Local energies of the spin-(1, ½) XX two-leg ladder with single-ion anisotropy

Each cell n ∈ ℤ has spins aₙ and bₙ of lengths 1 and ½ (ħ = 1), and

H = Σₙ [aˣₙaˣₙ₊₁ + aʸₙaʸₙ₊₁ + bˣₙbˣₙ₊₁ + bʸₙbʸₙ₊₁ + aˣₙbˣₙ + aʸₙbʸₙ + (aᶻₙ)²].

Bound the ground-state energy per cell, e, by Barta's inequality with Jastrow functions.

Bounds are rounded outwards (lower ones down, upper ones and ⟨H⟩ up), but values after ≈ are rounded to the nearest. Gaps come from the printed bounds.

Turning a₁, b₂, a₃, b₄, … by π about z leaves no positive off-diagonal element. The ground state is then nonnegative, so for any ψ > 0, e is an average of the local energy Hψ/ψ per cell over configurations, and at least its minimum. For spins of length s and z component m, put ψ = φ Π √binomial(2s, s + m). A step from m to m ± 1 then contributes s ∓ m in place of a square root. A pattern lists the sites in the order a₁, b₁, a₂, … and repeats. In patterns, +, 0 and − are m = 1, 0 and −1.

For φ = 1 the local energy is 1 on +↑, 0 on +↓, −1.5 on 0↑, −0.75 on +↑0↑, −1.75 on +↓0↑, −2.5 on +↓−↑ and −2 on 0↑0↓, and a search of all patterns finds nothing lower than −2.5.

For φ = Πₙ u^((aᶻₙ)²), lowering aᶻₙ and raising aᶻₙ₊₁ multiplies φ by u^(−2aᶻₙ + 2aᶻₙ₊₁ + 2); lowering bᶻₙ and raising bᶻₙ₊₁, by 1; lowering aᶻₙ and raising bᶻₙ, by u^(−2aᶻₙ + 1) (with the values before the move).

pattern | local energy | at u = 15/14
+↑ | 1 | 1.0000
+↓ | 1 − u⁻¹ | 0.0667
0↑ | −0.5u − u² | −1.6837
+↑+↓ | 0.5 − 0.5u⁻¹ | 0.0333
+↓0↑ | −1 − 0.5u⁻¹ − 0.25u | −1.7345
+↓−↑ | 0.5 − 2u⁻² − u⁻¹ | −2.1756
0↑0↓ | −0.5 − 0.5u − u² | −2.1837

Each piece of the local energy depends on at most three consecutive spins, so a configuration is a path through overlapping words, and the lowest is a cycle. The table shows a few, including the lowest from a search of them all, the pattern 0↑0↓, so e ≥ −107/49 ≈ −2.1837.

For φ = Πₙ u^((aᶻₙ)²) v^(2 aᶻₙbᶻₙ) w^(aᶻₙaᶻₙ₊₁) t^(2 bᶻₙbᶻₙ₊₁), lowering aᶻₙ and raising aᶻₙ₊₁ multiplies φ by u^(−2aᶻₙ + 2aᶻₙ₊₁ + 2) v^(−2bᶻₙ + 2bᶻₙ₊₁) w^(−aᶻₙ₋₁ + aᶻₙ − aᶻₙ₊₁ + aᶻₙ₊₂ − 1); lowering bᶻₙ and raising bᶻₙ₊₁, by v^(−2aᶻₙ + 2aᶻₙ₊₁) t^(−2bᶻₙ₋₁ + 2bᶻₙ₊₂); lowering aᶻₙ and raising bᶻₙ, by u^(−2aᶻₙ + 1) v^(2aᶻₙ − 1) w^(−aᶻₙ₋₁ − aᶻₙ₊₁) t^(2bᶻₙ₋₁ + 2bᶻₙ₊₁).

pattern | local energy | at u = 6/7, v = 11/12, w = 6/7, t = 8/9
+↑ | 1 | 1.0000
+↓ | 1 − u⁻¹vw⁻²t⁻² | −0.8423
0↑ | −0.5uv⁻¹t⁻² − u²w⁻¹ | −1.4489
+↑+↓ | 1 − 0.5(u⁻¹vw⁻²t² + t²) | 0.0299
0↑0↓ | −0.5(t² + uv⁻¹t² + u²v⁻²w⁻¹ + u²v²w⁻¹) | −1.6346
+↓+↓−↑−↑ | 1 − u⁻²v²w⁻¹ − u⁻¹v − 0.25v⁴t⁻² | −1.6272
+↓0↓0↑−↑ | 0.5 − 0.5(u⁻²v²w + u⁻¹vw + w) − 0.125(t⁻² + v⁴t⁻² + u²v⁻²w + u²v²w⁻³) − 0.25uv⁻¹w⁻¹ | −1.6359
0↑0↑0↓0↓ | −0.25(t⁻² + u²v⁻²w⁻¹ + u²v²w⁻¹) − 0.5(uv⁻¹ + u²w⁻¹) | −1.6476

With words of seven spins, the search finds no cycle below the pattern 0↑0↑0↓0↓, so e ≥ −1.6476.

A matrix-product state of bond dimension 32 gives e ≤ −1.479. Each row below optimizes one factor for every product of z components of its type and of even degree. Distances count places in the order above. The factors printed above were simplified, so a row of the same type can do better. A gap is the distance to −1.479 as a fraction of that bound's depth below the infinite-temperature energy of 2/3.

products | factors | e ≥ | gap | some lowest patterns | ⟨H⟩ in ψ | time
one site | 1 | −2.181 | 33% | +↓−↑, 0↑0↓ | −1.210 | 0.01 s
pairs, distance ≤ 1 | 3 | −1.942 | 22% | +↑−↓, +↓−↑, 0↑0↓ | −1.213 | 0.01 s
pairs, distance ≤ 2 | 5 | −1.631 | 7.1% | 0↑0↓, +↓+↓−↑−↑, +↓0↓0↑−↑ | −1.396 | 0.04 s
pairs, distance ≤ 3 | 7 | −1.612 | 6.2% | +↓−↑, 0↑0↓, +↓0↓−↑ | −1.403 | 0.08 s
pairs, distance ≤ 4 | 9 | −1.586 | 5.0% | +↓−↑, 0↑0↓, +↑+↑−↓−↓ | −1.419 | 0.4 s
degree ≤ 4, distance ≤ 2 | 9 | −1.628 | 6.9% | +↑−↓, 0↑0↓, +↑−↓0↑ | −1.398 | 0.04 s
degree ≤ 4, distance ≤ 3 | 19 | −1.606 | 5.9% | 0↑0↓, +↑0↓−↑, +↓0↑−↑0↓ | −1.402 | 0.3 s

So local energies and that state give −1.586 ≤ e ≤ −1.479. The lower bound comes from the optimized factors of the row “pairs, distance ≤ 4”, by a separate certificate that is not printed. For comparison, locally translation-invariant density matrices on seven spins give e ≥ −1.538 (1 s), a gap of 0.059, which is 1.8 times narrower than the 0.107 of local energies. Altogether, with those density matrices, −1.538 ≤ e ≤ −1.479.